Bounds on the lowest ²B₁ and ⁴B₁ levels of He₂H₂³⁺ (regular tetrahedron, R = 1.5 bohr)

Three electrons move in the continuum around fixed nuclei: He(1), He(2), H(1) and H(2) form a regular tetrahedron of edge R, where R = 1.5. In atomic units Ĥ = h₁ + h₂ + h₃ + 1/r₁₂ + 1/r₁₃ + 1/r₂₃, with h = −∇²/2 − 2/r_He(1) − 2/r_He(2) − 1/r_H(1) − 1/r_H(2). Energies omit the nuclear repulsion, 1/1.5 + 4·2/1.5 + 4/1.5 ≈ 8.667. The point group is C2v, with He(1) at (0.75, 0, 0.35), He(2) at (−0.75, 0, 0.35), H(1) at (0, −0.75, −0.71) and H(2) at (0, 0.75, −0.71). In each of the sectors ²B₁ (transforming like x) and ⁴B₁, the levels are E₀ ≤ E₁ ≤ …, with each multiplet counted once. Enclose E₀.

Bounds are rounded outwards (lower ones and ρ down, upper ones up). Percentage gaps come from the printed numbers.

The simplest bound unites the centres. With the hydrogen-like g_A = −∇²/2 − 6/r_A, h = (1/3)g_He(1) + (1/3)g_He(2) + (1/6)g_H(1) + (1/6)g_H(2), so dropping the repulsion and filling each g's shells gives at least −40.5 for doublets (1s² 2s) and −27 for quartets (1s 2s 2p). The states of h below −0.87 are counted by the eigenvalues above 1 of its Birman–Schwinger kernel. Expanding that in 2024 Sturmians, with a bound on the rest, shows that eigenvalue number 30 is at most 0.95, so there are only 29: 12×a₁ + 7×b₁ + 7×b₂ + 3×a₂. Gaussian orbitals |i⟩ approximate those, and 4×a₁ + 2×b₁ + b₂ + a₂ more allow for correlation. Bounds on their residuals prove h ≥ Σ eᵢ|i⟩⟨i| − 0.87(1 − P), where P projects on all 37. These are the main ones used below, with their radius about the centre of charge, their mean inverse distance from each kind of centre (which shows where they sit) and their e:

orbital | √⟨r²⟩ | ⟨1/r_He(1)⟩ | ⟨1/r_H(1)⟩ | e
1a₁ | 0.962 | 1.33 | 0.80 | −5.133
1b₁ | 1.16 | 1.46 | 0.66 | −4.097
2a₁ | 1.34 | 0.81 | 1.02 | −3.294
1b₂ | 1.42 | 0.71 | 0.94 | −3.047
3a₁ | 2.1 | 0.61 | 0.52 | −2.220
4a₁ | 1.8 | 0.75 | 0.56 | −2.099
2b₁ | 2.0 | 0.63 | 0.61 | −2.009
5a₁ | 2.2 | 0.51 | 0.58 | −1.791
3b₁ | 2.6 | 0.56 | 0.40 | −1.728

Without repulsion a configuration has its bare energy, the sum of its e. Bazley's projection restores part of the repulsion: by Cauchy–Schwarz, 1/r₁₂ is at least the operator that is (Q r₁₂ Q)⁻¹ on a set Q of orbital pairs and 0 elsewhere. One use of it is to split Ĥ into pairs, as half the sum of hᵢ + hⱼ + 2/rᵢⱼ. Each term is then above −7.944 (³B₁) as a triplet and −8.505 (¹A₁) as a singlet. That gives (3/4)(−7.944 − 8.505) ≥ −12.337 for doublets, which have on average 3/2 pairs of each kind, and (3/2)(−7.944) ≥ −11.916 for quartets, whose three pairs are all triplets. With the three projected repulsions kept together, a state with an electron outside P is only known to lie above the other two electrons' bound plus that electron's −0.87. That is a ceiling on the bounds, at −9.332 − 0.87 = −10.202 for doublets and −8.575 − 0.87 = −9.445 for quartets. With all pairs in Q, the sectors with the lowest bounds are:

sector | lowest configuration | bare | configurations | E₀ ≥
²B₁ | (1a₁)² 1b₁ | −5.133 − 5.133 − 4.097 = −14.363 | 4288 | −11.902
²A₁ | (1a₁)² 2a₁ | −5.133 − 5.133 − 3.294 = −13.560 | 4512 | −11.332
²B₂ | (1a₁)² 1b₂ | −5.133 − 5.133 − 3.047 = −13.313 | 4144 | −11.119
²A₂ | 1a₁ 1b₁ 1b₂ | −5.133 − 4.097 − 3.047 = −12.277 | 3928 | −10.337
⁴B₁ | 1a₁ 1b₁ 2a₁ | −5.133 − 4.097 − 3.294 = −12.524 | 1982 | −10.645
⁴A₂ | 1a₁ 1b₁ 1b₂ | −5.133 − 4.097 − 3.047 = −12.277 | 1892 | −10.416
⁴B₂ | 1a₁ 2a₁ 1b₂ | −5.133 − 3.294 − 3.047 = −11.474 | 1928 | −9.682
⁴A₁ | 1a₁ 1b₁ 2b₁ | −5.133 − 4.097 − 2.009 = −11.239 | 1968 | −9.640

The next bare energies in ²B₁ are 1a₁ 1b₁ 2a₁ at −12.524, (1a₁)² 2b₁ at −12.275 and (1a₁)² 3b₁ at −11.994. The next bare energies in ⁴B₁ are 1a₁ 1b₁ 3a₁ at −11.450, 1a₁ 1b₁ 4a₁ at −11.329 and 1a₁ 1b₁ 5a₁ at −11.021. With Q limited to pairs of the lowest orbitals (54 s in all), the ceiling and the first two levels' bounds are:

orbitals | ²B₁ ceiling | E₀ ≥ | E₁ ≥ | ⁴B₁ ceiling | E₀ ≥ | E₁ ≥
2 | −10.286 | −12.099 | −11.920 | −9.495 | −11.920 | −10.846
3 | −10.276 | −12.086 | −11.416 | −9.495 | −10.846 | −10.766
4 | −10.271 | −12.080 | −11.411 | −9.495 | −10.846 | −10.766
6 | −10.249 | −12.034 | −11.389 | −9.478 | −10.742 | −10.400
9 | −10.248 | −12.022 | −11.107 | −9.475 | −10.726 | −10.397
13 | −10.242 | −12.004 | −10.574 | −9.471 | −10.704 | −9.877
29 | −10.233 | −11.982 | −10.554 | −9.464 | −10.688 | −9.862
33 | −10.212 | −11.942 | −10.524 | −9.452 | −10.664 | −9.840
37 | −10.202 | −11.902 | −10.499 | −9.445 | −10.645 | −9.825

For a normalized ψ of K symmetrized correlated Gaussians, λ = ⟨Ĥ⟩ is an upper bound and r = (Ĥ − λ)ψ is the residual. If λ < ρ ≤ E₁, then (Ĥ − E₀)(Ĥ − ρ) ≥ 0, which gives Temple's E₀ ≥ λ − ‖r‖²/(ρ − λ). Even with half its kinetic energy, h is certified to stay above −7.3. So with T the electrons' kinetic energy and any s > 0, Ĥ + c ≥ (T + s)/2 for c = 21.9 + s/2. Dividing the product by Ĥ + c discounts the residual's short wavelengths, and gives the weighted bound E₀ ≥ λ − μ(ρ + c)/(ρ − λ) for a certified μ ≥ 2⟨r|(T + s)⁻¹|r⟩. Both norms are rounded up far enough to cover the rounding of λ.

²B₁ has ρ = −10.499, s = 5 and c = 24.4:

K | λ | ‖r‖² | μ | Temple's bound | weighted bound | seconds
2 | −11.588 | 11.5 | 0.298 | −22.2 | −15.392 | 0.2
4 | −11.693 | 9.16 | 0.167 | −19.37 | −13.638 | 0.6
8 | −11.751 | 7.11 | 0.0872 | −17.43 | −12.720 | 1.6
16 | −11.787 | 4.06 | 0.0340 | −14.94 | −12.154 | 4.9
32 | −11.800 | 2.49 | 0.0114 | −13.72 | −11.922 | 16
64 | −11.8051 | 1.40 | 0.00305 | −12.88 | −11.8376 | 53
128 | −11.80628 | 0.721 | 0.000805 | −12.358 | −11.81484 | 190

In the last row ρ − λ = 1.30728, so the weighted bound subtracts 0.000805·13.901/1.30728 ≤ 0.00856.

⁴B₁ has ρ = −9.825, s = 5 and c = 24.4:

K | λ | ‖r‖² | μ | Temple's bound | weighted bound | seconds
2 | −10.394 | 11.0 | 0.273 | −29.8 | −17.387 | 0.4
4 | −10.489 | 7.33 | 0.127 | −21.6 | −13.277 | 0.8
8 | −10.561 | 5.04 | 0.0690 | −17.41 | −11.928 | 1.7
16 | −10.592 | 3.72 | 0.0281 | −15.45 | −11.126 | 6.3
32 | −10.603 | 2.53 | 0.00902 | −13.86 | −10.772 | 16
64 | −10.6071 | 1.16 | 0.00283 | −12.10 | −10.6599 | 54
128 | −10.6082 | 0.728 | 0.000717 | −11.538 | −10.6216 | 200

In the last row ρ − λ = 0.7832, so the weighted bound subtracts 0.000717·14.575/0.7832 ≤ 0.0134.

Here are the lower bounds together. In brackets is each one's gap to the best upper bound, relative to the ionization energy (the ion's ground energy, from a separate trial function, less this level's upper bound: −9.290 + 11.806 = 2.516 for ²B₁) and the mean electron repulsion (1.822 for ⁴B₁).

method | ²B₁ | ⁴B₁
united centres | −40.5 (1140%) | −27 (900%)
bare | −14.363 (102%) | −12.524 (105%)
pairs | −12.337 (21%) | −11.916 (72%)
Bazley, 37 orbitals | −11.902 (3.8%) | −10.645 (2.0%)
Temple | −12.358 (22%) | −11.538 (51%)
weighted | −11.81484 (0.34%) | −10.6216 (0.74%)
E₀ ∈ | [−11.81484, −11.80628] | [−10.6216, −10.6082]

⁴B₁ − ²B₁ is in [1.18468, 1.20664], and the first row whose bound on ⁴B₁ proves that order is "Bazley, 37 orbitals". Adding at least 8.666 for the centres puts ²B₁ above −3.149, at least 1.698 above separated ground-state He + He⁺ + H⁺ + H⁺ (at most −(2 − 5/16)² − 2 ≤ −4.847, by a screened 1s² trial function). Adding at least 8.666 for the centres puts ⁴B₁ above −1.956, at least 2.544 above separated ground-state He⁺ + He⁺ + H + H⁺ (−2 − 2 − 1/2 = −4.5). The lowest doublet is ²B₁, as the same methods give ²A₁ ≥ −11.332, ²B₂ ≥ −11.119 and ²A₂ ≥ −10.337. The lowest quartet is ⁴B₁, as the same methods give ⁴A₂ ≥ −10.416, ⁴B₂ ≥ −9.682 and ⁴A₁ ≥ −9.640. The last trial functions have these means, which are not bounds (Σ runs over the electrons or their pairs, and equivalent centres are averaged):

state | kinetic energy | r₁₂ | Σ1/rᵢⱼ | Σ1/r_He(1) | Σ1/r_H(1)
²B₁ | 5.611 | 1.58 | 2.357 | 3.813 | 2.260
⁴B₁ | 6.179 | 1.86 | 1.822 | 3.455 | 2.395